A one-dimensional cluster A₂BC with contact forces

The real line holds two bosons A of mass 2, one particle B of mass 2 and one particle C of mass 3. H = Σpᵢ²/2mᵢ + Σgᵢⱼδ(xᵢ − xⱼ) over six pairs (ħ = 1), where g(AA) = −3, g(AB) = −2, g(AC) = −3 and g(BC) = 0. Is A₂BC stable, and where is the bottom E of its spectrum?

Decimal bounds, including those on the margin of stability, are rounded outwards (lower ones down, upper ones up). Percentages come from the printed bounds.

A pair of reduced mass μ has the cusp exp(−κ|x|), with κ = −μg: κ(AA) = 3 × 1 = 3, κ(AB) = 2 × 1 = 2, κ(AC) = 3 × 6/5 = 18/5 and κ(BC) = 0 × 6/5 = 0. So A₂ is bound at −½ × 3 × 3 = −9/2, AB is bound at −½ × 2 × 2 = −2 and AC is bound at −½ × 18/5 × 3 = −27/5.

Hall–Post: the internal kinetic energy is the sum of the pairs' relative ones with weights (mᵢ + mⱼ)/9, and each weight divides that pair's energy. That gives E ≥ −(9/2)/(4/9) − 2 × 2/(4/9) − 2 × (27/5)/(5/9) = −7713/200 = −38.5650.

Barta: E is at least the least Hψ/ψ of any positive ψ. The product ψ of the six cusps cancels every δ, and decays in each gap at the rate a = Σκ of the pairs spanning it. With vᵢ = −∂ᵢ ln ψ/mᵢ, the six orderings up to reflection have
ordering | a | v | Hψ/ψ = −Σ½mv² | probability
AABC | 43/5, 56/5, 36/5 | −43/10, −13/10, 2, 12/5 | −1849/100 − 169/100 − 4 − 216/25 = −1641/50 | 0.0967
AACB | 43/5, 56/5, 4 | −43/10, −13/10, 12/5, 2 | −1849/100 − 169/100 − 216/25 − 4 = −1641/50 | 0.1741
ABAC | 43/5, 43/5, 36/5 | −43/10, 0, 7/10, 12/5 | −1849/100 − 49/100 − 216/25 = −1381/50 | 0.1260
ABCA | 43/5, 43/5, 43/5 | −43/10, 0, 0, 43/10 | −1849/100 − 1849/100 = −1849/50 | 0.1055
ACAB | 43/5, 43/5, 4 | −43/10, 0, 23/10, 2 | −1849/100 − 529/100 − 4 = −1389/50 | 0.2268
BAAC | 4, 43/5, 36/5 | −2, −23/10, 7/10, 12/5 | −4 − 529/100 − 49/100 − 216/25 = −921/50 | 0.2709
The least value, in ABCA, proves E ≥ −1849/50 = −36.9800. The probabilities go as 1/Πa, and averaging with their unrounded values gives E ≤ −188125/6826 ≤ −27.5600.

The v need not be a gradient. Squaring ∂ᵢ + mᵢvᵢ proves E ≥ −max Σ½mv² whenever the separation speeds of two neighbours, before and after their exchange, add up to at least −2g: 6 for AA, 4 for AB, 6 for AC and 0 for BC. The optimum rounds to this, with v reversed and negated in mirror images.
ordering | v | Σ½mv²
AABC | −4.07, −1.07, 1.9, 2.15 | 28.25355
AACB | −4.07, −1.07, 2.15, 1.9 | 28.25355
ABAC | −4.07, −0.53, 0.5, 2.74 | 28.3572
ABCA | −3.76, 0, 0, 3.76 | 28.2752
ACAB | −4.05, −0.5, 2.28, 2.52 | 28.3263
BAAC | −2.84, −2.38, 0.62, 3.07 | 28.25175
In ACAB, for instance, AC has 3.55 + 2.45 = 6 with CAAB, CA has 2.78 + 3.22 = 6 with AACB and AB has 0.24 + 3.76 = 4 with ACBA. Hence E ≥ −28.3572.

For an upper bound, let the rate in a gap depend freely on the two groups that it separates: a = 8.2 for A–ABC, 4.7 for B–A₂C, 8 for C–A₂B, 10.8 for A₂–BC and 9.1 for AB–AC.
ordering | probability | v | Σ½mv² | contacts Σga
AABC | 0.1094 | −4.1, −1.3, 1.4, 8/3 | 31.13 | −24.6 − 21.6 = −46.2
AACB | 0.1863 | −4.1, −1.3, 61/30, 2.35 | 30.22 | −24.6 − 32.4 = −57
ABAC | 0.1299 | −4.1, −0.45, 0.55, 8/3 | 27.98 | −16.4 − 18.2 − 24 = −58.6
ABCA | 0.1267 | −4.1, −0.45, 0.3, 4.1 | 33.96 | −16.4 − 24.6 = −41
ACAB | 0.2211 | −4.1, −0.3, 2.2, 2.35 | 27.31 | −24.6 − 27.3 − 9.4 = −61.3
BAAC | 0.2266 | −2.35, −2.2, 0.55, 8/3 | 21.33 | −9.4 − 27.3 − 24 = −60.7
The unrounded entries give E ≤ −27.9426, and sums of 3, 8 and 24 such functions, with identical particles told apart and then symmetrized, give −28.0250, −28.0577 and −28.0724 (1.3 s).

Against E ≤ −28.0724, relative gaps are 37% for Hall–Post, 32% for Barta and 0.76% for the unrounded v, whose bound is −28.2857 (20 ms). Uncertified, the optimum's multipliers (and the trial state) give probability 0.215 (0.221) to ACAB, 0.189 (0.211) to BAAC and 0.201 (0.193) to AACB, the trial state's three likeliest orderings, while ⟨δ⟩ is 4.57 (4.53) for AA, 3.38 (3.32) for AB, 4.89 (4.88) for AC and 2.61 (2.79) for BC.

The same bound on the fragments gives thresholds of at least −20.3967 for B + A₂C, at least −11.0935 for C + A₂B, at least −7.9356 for A + ABC, −37/5 for AB + AC and −9/2 for A₂ + BC. So A₂BC is stable, by at least 7.6757, or about 27% of |E|.